Lehmann's bounds on two ¹A₁ levels of two electrons on charges 3/2, 1/2, 1/2 and 1/2 (regular tetrahedron, R = 2.5 bohr)

Two electrons move in the continuum around fixed point charges: X(1), X(2), X(3) and X(4) form a regular tetrahedron of edge R, where R = 2.5. In atomic units Ĥ = h₁ + h₂ + 1/r₁₂, with h = −∇²/2 − (3/2)/r_X(1) − (1/2)/r_X(2) − (1/2)/r_X(3) − (1/2)/r_X(4). Energies omit the Coulomb energy among the centres, 3·(1/4)/2.5 + 3·(3/4)/2.5 = 1.2. The point group is C3v, with X(1) at (0, 0, 1.02), X(2) at (1.44, 0, −1.02), X(3) at (−0.72, 1.25, −1.02) and X(4) at (−0.72, −1.25, −1.02). In the sector ¹A₁ (totally symmetric), the levels are E₀ ≤ E₁ ≤ …, with each multiplet counted once. Enclose the lowest few together.

Energy bounds are rounded outwards (lower ones and ρ down, upper ones up), and certified gaps are rounded up. The height above E₀ and its percentage come from the printed bounds.

The states of h below −0.23 are counted by the eigenvalues above 1 of its Birman–Schwinger kernel. Expanding that in 1540 Sturmians, with a bound on the rest, shows that eigenvalue number 30 is at most 0.954, so there are only 29: 10×a₁ + 9×e + a₂. Gaussian orbitals |i⟩ approximate those, and 3×a₁ + 3×e more allow for correlation. Bounds on their residuals prove h ≥ Σ eᵢ|i⟩⟨i| − 0.23(1 − P), where P projects on all 38. These are the main ones used below, with their radius about the centre of charge, their mean inverse distance from each kind of centre (which shows where they sit) and their e:

orbital | √⟨r²⟩ | ⟨1/r_X(1)⟩ | ⟨1/r_X(2)⟩ | e
1a₁ | 1.44 | 1.46 | 0.43 | −1.7428
2a₁ | 2.17 | 0.57 | 0.57 | −1.0413
3a₁ | 3.67 | 0.45 | 0.27 | −0.6465
4a₁ | 3.9 | 0.34 | 0.33 | −0.5154
5a₁ | 4.8 | 0.28 | 0.26 | −0.4554
6a₁ | 7.0 | 0.23 | 0.17 | −0.3404

Without repulsion a configuration has its bare energy, the sum of its e. A state with an electron outside P is only known to lie above −1.7428 − 0.23 = −1.9728, a ceiling on every bound from these orbitals. Bazley's projection restores part of the repulsion: by Cauchy–Schwarz, 1/r₁₂ is at least the operator that is (Q r₁₂ Q)⁻¹ on a set Q of configurations and 0 elsewhere, so that replacement lowers every level.

Alone in Q, a configuration is lifted by 1/⟨r₁₂⟩, which is less than its true ⟨1/r₁₂⟩, while the others stay at their bare energies. The lowest few are:

sector | configuration | bare | ⟨r₁₂⟩ | bare + 1/⟨r₁₂⟩ | ⟨1/r₁₂⟩
¹A₁ | (1a₁)² | −1.7428 − 1.7428 = −3.4856 | 1.498 | −2.82 | 0.913
¹A₁ | 1a₁ 2a₁ | −1.7428 − 1.0413 = −2.7841 | 2.459 | −2.38 | 0.565
¹A₁ | 1a₁ 3a₁ | −1.7428 − 0.6465 = −2.3893 | 3.257 | −2.08 | 0.428
¹A₁ | 1a₁ 4a₁ | −1.7428 − 0.5154 = −2.2582 | 4.129 | −2.02 | 0.335
¹A₁ | 1a₁ 5a₁ | −1.7428 − 0.4554 = −2.1982 | 4.665 | −1.98 | 0.276
¹A₁ | 1a₁ 6a₁ | −1.7428 − 0.3404 = −2.0832 | 6.315 | −1.92 | 0.224
¹A₁ | (2a₁)² | −1.0413 − 1.0413 = −2.0826 | 2.629 | −1.70 | 0.500

That projection supplies a ρ ≤ Eₙ. Take the lowest n Ritz functions ψ of K correlated Gaussians, with upper bounds λ and residuals r = (Ĥ − λ)ψ. If their matrix of (Ĥ − x)(Ĥ − ρ) has k negative eigenvalues, then at least k levels lie between x and ρ, so Eₙ₋ₖ > x. That is Lehmann's bound. Even with half its kinetic energy, h is certified to stay above −3.1. So with T the electrons' kinetic energy and any s > 0, Ĥ + c ≥ (T + s)/2 for c = 6.2 + s/2. Dividing the product by Ĥ + c gives a weighted bound, in which (ρ + c)μ takes the place of ‖r‖² when x is near λ, for a certified μ ≥ 2⟨r|(T + s)⁻¹|r⟩. For comparison, "one by one" estimates the gap from applying that to single functions from the top down, each taking as its ρ the better of the result for the level above and Bazley's bound on it.

¹A₁ has 13·14/2 (a₁⊗a₁) + 12·13/2 (e⊗e) + 1·2/2 (a₂⊗a₂) = 170 configurations. With Q made from the lowest orbitals:

orbitals | size of Q | E₀ ≥ | E₁ ≥ | E₂ ≥
1 | 1 | −2.8183 | −2.7841 | −2.3893
2 | 3 | −2.8133 | −2.3893 | −2.3361
4 | 4 | −2.8095 | −2.3893 | −2.3346
5 | 7 | −2.7997 | −2.3334 | −2.2582
8 | 13 | −2.7977 | −2.3272 | −2.1982
13 | 25 | −2.7952 | −2.3236 | −2.0832
19 | 49 | −2.7922 | −2.3214 | −2.0659
29 | 101 | −2.7910 | −2.3198 | −2.0655
33 | 134 | −2.7770 | −2.3131 | −2.0604
38 | 170 | −2.7586 | −2.2964 | −2.0581

Take n = 2, ρ = −2.059, s = 2 and c = 7.2. In brackets is each Ritz value's gap to its weighted lower bound, with both rounded outwards:

K | λ₀ | λ₁ | seconds
8 | −2.711 (0.357) | −2.250 (0.692) | 0.5
16 | −2.724 (0.058) | −2.268 (0.235) | 1.5
32 | −2.726 (0.012) | −2.273 (0.043) | 3.6
64 | −2.7273 (0.0015) | −2.2739 (0.0055) | 12
128 | −2.72744 (0.00016) | −2.27405 (0.00066) | 46
256 | −2.727451 (0.000022) | −2.27406 (0.00012) | 210

At K = 256, the certified gaps compare with the estimates from the matrix's diagonal alone:

level | ‖r‖²/(ρ − λ) | unweighted gap | μ(ρ + c)/(ρ − λ) | weighted gap | one by one
E₀ | 0.0283/0.668451 ≈ 0.042 | 0.043 | 2.76×10⁻⁶·5.141/0.668451 ≈ 2.1×10⁻⁵ | 0.000022 | 3.0×10⁻⁵
E₁ | 0.0418/0.21506 ≈ 0.19 | 0.20 | 4.34×10⁻⁶·5.141/0.21506 ≈ 0.00010 | 0.00012 | 0.00010

level | leading configurations (uncertified) | best enclosure | height above E₀
E₀ | (1a₁)² 84%, 1a₁ 2a₁ 10% | [−2.727473, −2.727451] | —
E₁ | 1a₁ 2a₁ 74%, 1a₁ 4a₁ 10% | [−2.27418, −2.27406] | [0.453271, 0.453413] (±0.016%)